Classical spins with Dzyaloshinskii–Moriya terms on the NbO net, with J₁ and D₁

The infinite NbO net consists of the integer points (x, y, z) with one or two odd coordinates, with metric R² = x² + y² + z². Each site has a classical unit vector S in three dimensions, and each pair of class 1 has the energy J₁ S·S′ + D₁ n·(S×S′). For the separation (x, y, z) from S to S′, n is the shortest integer vector along it.

class | R² | example | pairs per site
1 | 1 | (1,0,0) to (1,1,0) | 2

Bound the ground-state energy per site, E₀, for (J₁, D₁) = (−1, −3), (1, 3), (−3, −1) and (6, −1).

Decimal bounds are rounded outwards (lower ones down, upper ones up). Gaps come from the printed bounds.

The Luttinger–Tisza method relaxes |S| = 1 on every site to ⟨|S|²⟩ = 1 on average. The energy is then a quadratic form in Fourier modes, so E₀ ≥ min λ(k), where λ is the lowest eigenvalue of Λ = ½ Σ M e^(ik·r), summed over the separations r from one sublattice to another, with M the matrix of a bond S·MS′. Here k·r = ux + vy + wz, and the sublattices are those of (0,0,1), (0,1,0) and (1,0,0). The nonzero upper entries are
Λ(1x,2x) = Λ(1y,2y) = Λ(1z,2z) = J₁ cos u
Λ(1x,3x) = Λ(1y,3y) = Λ(1z,3z) = J₁ cos v
Λ(1x,3z) = −D₁ i sin v
Λ(1y,2z) = D₁ i sin u
Λ(1z,2y) = −D₁ i sin u
Λ(1z,3x) = D₁ i sin v
Λ(2x,3x) = Λ(2y,3y) = Λ(2z,3z) = J₁ cos w
Λ(2x,3y) = D₁ i sin w
Λ(2y,3x) = −D₁ i sin w

Symmetric points of the zone, with some exact eigenvalues, are:
k₁ = (0°, 0°, 0°): −J₁ (×6), 2J₁ (×3)
k₂ = (180°, 0°, 0°): −2J₁ (×3), J₁ (×6)
k₃ = (90°, 90°, 0°): −J₁, J₁, and seven more
k₄ = (90°, 90°, 90°): −D₁ (×3), 0, D₁ (×3), and two more

For (−1, −3), the largest singular value of M is √10 in class 1, so term by term E₀ ≥ −2·√10 ≥ −6.33.
In floating point, λ = −2, −1, −4.3589, −5.1962 at the symmetric points. The least found is −5.1962, at k₄. A grid of N steps along each reciprocal period misses at most B(2π/N)²/8, where B sums bounds on Λ's second derivatives in those phases. With B = 6, the grids N = 8, 64, 8192 (refined only where needed, in interval arithmetic) each have the least λ = −5.19615, and so prove E₀ ≥ −5.66, −5.2034, −5.1962, in 1 s.
Noncoplanar spins, optimized in the 12-site cell with periods (2,2,0), (2,0,2), (0,2,2) (directions not listed), have energies per site, coupling by coupling, of (0, −4.4999999998) and E ≤ −4.4999. So −5.1962 ≤ E₀ ≤ −4.4999. Relative to the size of the upper bound, the gaps were 41% (terms) and 15% (Luttinger–Tisza).

For (1, 3), the largest singular value of M is √10 in class 1, so term by term E₀ ≥ −2·√10 ≥ −6.33.
Here λ = −1, −2, −4.3589, −5.1962 at the symmetric points. The least found is −5.1962, at k₄. With B = 6, the grids N = 8, 64, 8192 each have the least λ = −5.19615, and so prove E₀ ≥ −5.66, −5.2034, −5.1962, in 1 s.
Noncoplanar spins, optimized in the 9-site cell with periods (1,1,1), (2,0,−2), (0,2,−2) (directions not listed), have energies (−0.7853, −3.7738) and E ≤ −4.5591. So −5.1962 ≤ E₀ ≤ −4.5591. The gaps were 39% (terms) and 14% (Luttinger–Tisza).

For (−3, −1), the largest singular value of M is √10 in class 1, so term by term E₀ ≥ −2·√10 ≥ −6.33.
Here λ = −6, −3, −3.3166, −1.7321 at the symmetric points. The least found is −6.1114, at k = (11°, 11°, 11°). With B = 6, the grids N = 8, 64, 8192 have the least λ = −6.0591, −6.1114, −6.1114, and so prove E₀ ≥ −6.53, −6.1187, −6.1115, in 20 s.
Parallel spins along (−1,0,0) have energies (−6, 0) and E = −6. Coplanar spins at azimuth k·r + φ on the site at r (one φ for each sublattice), with k = (10.9°, 10.9°, 10.9°), φ = (0°, 0°, 0°), all at polar angle 90° (as whenever none is given), turning right-handedly about (1,1,1) and averaged over a common phase, have energies (−5.8918, −0.2183) and E ≤ −6.1101. So −6.1115 ≤ E₀ ≤ −6.1101. The gaps were 3.6% (terms) and 0.023% (Luttinger–Tisza).

For (6, −1), the largest singular value of M is √37 in class 1, so term by term E₀ ≥ −2·√37 ≥ −12.17.
Here λ = −6, −12, −6.1644, −1.7321 at the symmetric points. The least found is −12.0556, at k = (174.5°, 5.5°, 5.5°). With B = 21/2, the grids N = 8, 64, 512 have the least λ = −12, −12.0556, −12.0556, and so prove E₀ ≥ −12.81, −12.069, −12.0558, in 7 s.
Collinear spins with periods (2,0,0), (0,2,0), (0,0,2), pointing along [0,0,1] at (1,0,0), (0,1,0), (0,0,1); [0,0,−1] at (1,1,0), (1,0,1), (0,1,1), have energies (−12, 0) and E = −12. Coplanar spins with k = (174.5°, 5.5°, 5.5°), φ = (0°, 0°, 180°), turning right-handedly about (1,−1,−1) and averaged over a common phase, have energies (−11.94475, −0.11067) and E ≤ −12.0554. So −12.0558 ≤ E₀ ≤ −12.0554. The gaps were 0.95% (terms) and 0.0033% (Luttinger–Tisza, at the level of rounding).